Free energy of the spin-½ XY antiferromagnet on the dice lattice at T = 4

The infinite dice lattice has sites A, B and C in each cell (x,y). The bonds are A–B, A–B(−1,0), A–B(0,−1), B–C, B–C(−1,0), B–C(0,−1) and their translates, where a bare letter means cell 0. Each site has Pauli matrices X, Y, Z, and H is the sum of XᵢXⱼ + YᵢYⱼ over bonds. Bound f = −T ln tr e^(−H/T) per site.

Bounds are rounded outwards (lower ones down, upper ones up). Gaps and their scale Δ come from the printed numbers, and Δ is rounded up.

Cover the lattice with copies of a tile of N sites. The product of their Gibbs states gives Nf ≤ −T ln tr e^(−H_tile/T) + ⟨cut bonds⟩ (Gibbs–Bogoliubov). For a lower bound, put bonds related by H's symmetries in one class, and divide each coupling in the tile by the share of its class that the tiles keep. H is then the mean of that tiling's symmetric images, and as f is concave in H, Nf is at least the scaled tile's free energy.

The tile 1 = A, 2 = B, 3 = C has these levels, with Sᶻ = ΣZᵢ/2.
Sᶻ = ±1/2: on ↑↑↓, ↑↓↑, ↓↑↑, [0, 2, 0; 2, 0, 2; 0, 2, 0] gives −2√2, 0, 2√2
Sᶻ = ±3/2: 0
The trace is 2e^(0.7071) + 4 + 2e^(−0.707) ≈ 9.042, and the cut bonds average zero, so f ≤ −2.9358. Scaling 1–2, 2–3 by 3 makes the trace 2e^(2.1213) + 4 + 2e^(−2.12) ≈ 20.924, so f ≥ −4.0546.

These are the bounds from the most compact tiles found, with times that leave out that search.
N | bonds kept | f ≥ | f ≤ | time
3 | 2 of 6 | −4.0546 | −2.9358 | 0.01 s
6 | 6 of 12 | −3.6871 | −3.0172 | 0.01 s
9 | 11 of 18 | −3.5509 | −3.0729 | 0.05 s
12 | 16 of 24 | −3.4918 | −3.1000 | 2 s

Now order the sites by y, then x, then letter. Give each a shield, a few earlier sites, and let h be its bonds to earlier sites. By strong subadditivity, f is at least the mean over sites of ⟨h⟩ − T[S(site and shield) − S(shield)]. Each term alone is at least −T ln λmax(R), where R is e^(−h/T) traced over the site.
A has the earlier neighbours B(−1,0), B(0,−1), and R has eigenvalues 2.000, 2.261 (×2), 2.521. Its shield then grows by C(−1,0), C(0,−1), B(1,−1).
B has the earlier neighbours A, C(−1,0), C(0,−1), and R has eigenvalues 2.128 (×4), 2.399 (×2), 2.942 (×2). Its shield then grows by B(1,−1), C(1,−1).
C has the earlier neighbour B, and R = 2.128. Its shield then grows by C(1,−1), B(2,−1), B(1,−1), C(2,−1).
So −(4/3) ln(2.521 × 2.942 × 2.128) gives f ≥ −3.68. The Markov entropy decomposition instead minimizes that mean over density matrices that agree wherever their images under H's symmetries overlap, with shields grown to k sites. Its gap to the best tiling's f ≤ −3.1000 is given relative to Δ = 0.513, the most that the best lower bound lets f lie below −T ln 2.
k | unknown averages | f ≥ | gap/Δ | time
1 | 16 | −3.4977 | 78% | 0.2 s
2 | 18 | −3.4253 | 63% | 0.2 s
3 | 44 | −3.3658 | 52% | 0.2 s
4 | 130 | −3.2872 | 36% | 0.3 s
5 | 639 | −3.2855 | 36% | 2 s

These are some uncertified averages in the density matrices that attain those bounds, with a dash where none of them holds the sites.
average | k = 1 | k = 2 | k = 5
⟨XX⟩ on A, B | −0.344 | −0.320 | −0.262
⟨XX⟩ on B(−1,0), B(0,−1) | 0.584 | 0.582 | 0.132
⟨XX⟩ on A, C(−1,0) | 0.562 | 0.452 | 0.122
⟨XX⟩ on C(−1,0), C(0,−1) | 0.562 | 0.226 | 0.085
⟨XX⟩ on B, C(1,−1) | – | −0.486 | −0.080

With translations as the only lattice symmetry, k = 4 gives −3.3098. For comparison, the high-temperature series −T ln 2 − 2T⁻¹ + (2/3)T⁻³ is no bound. It is set beside the bounds on f here.
T | k = 4 ≥ | tiles ≤ | series
16 | −11.216 | −11.173 | −11.215
8 | −5.798 | −5.711 | −5.794
4 | −3.288 | −3.100 | −3.262
2 | −2.436 | −2.002 | −2.303
1 | −2.356 | −1.669 | −2.026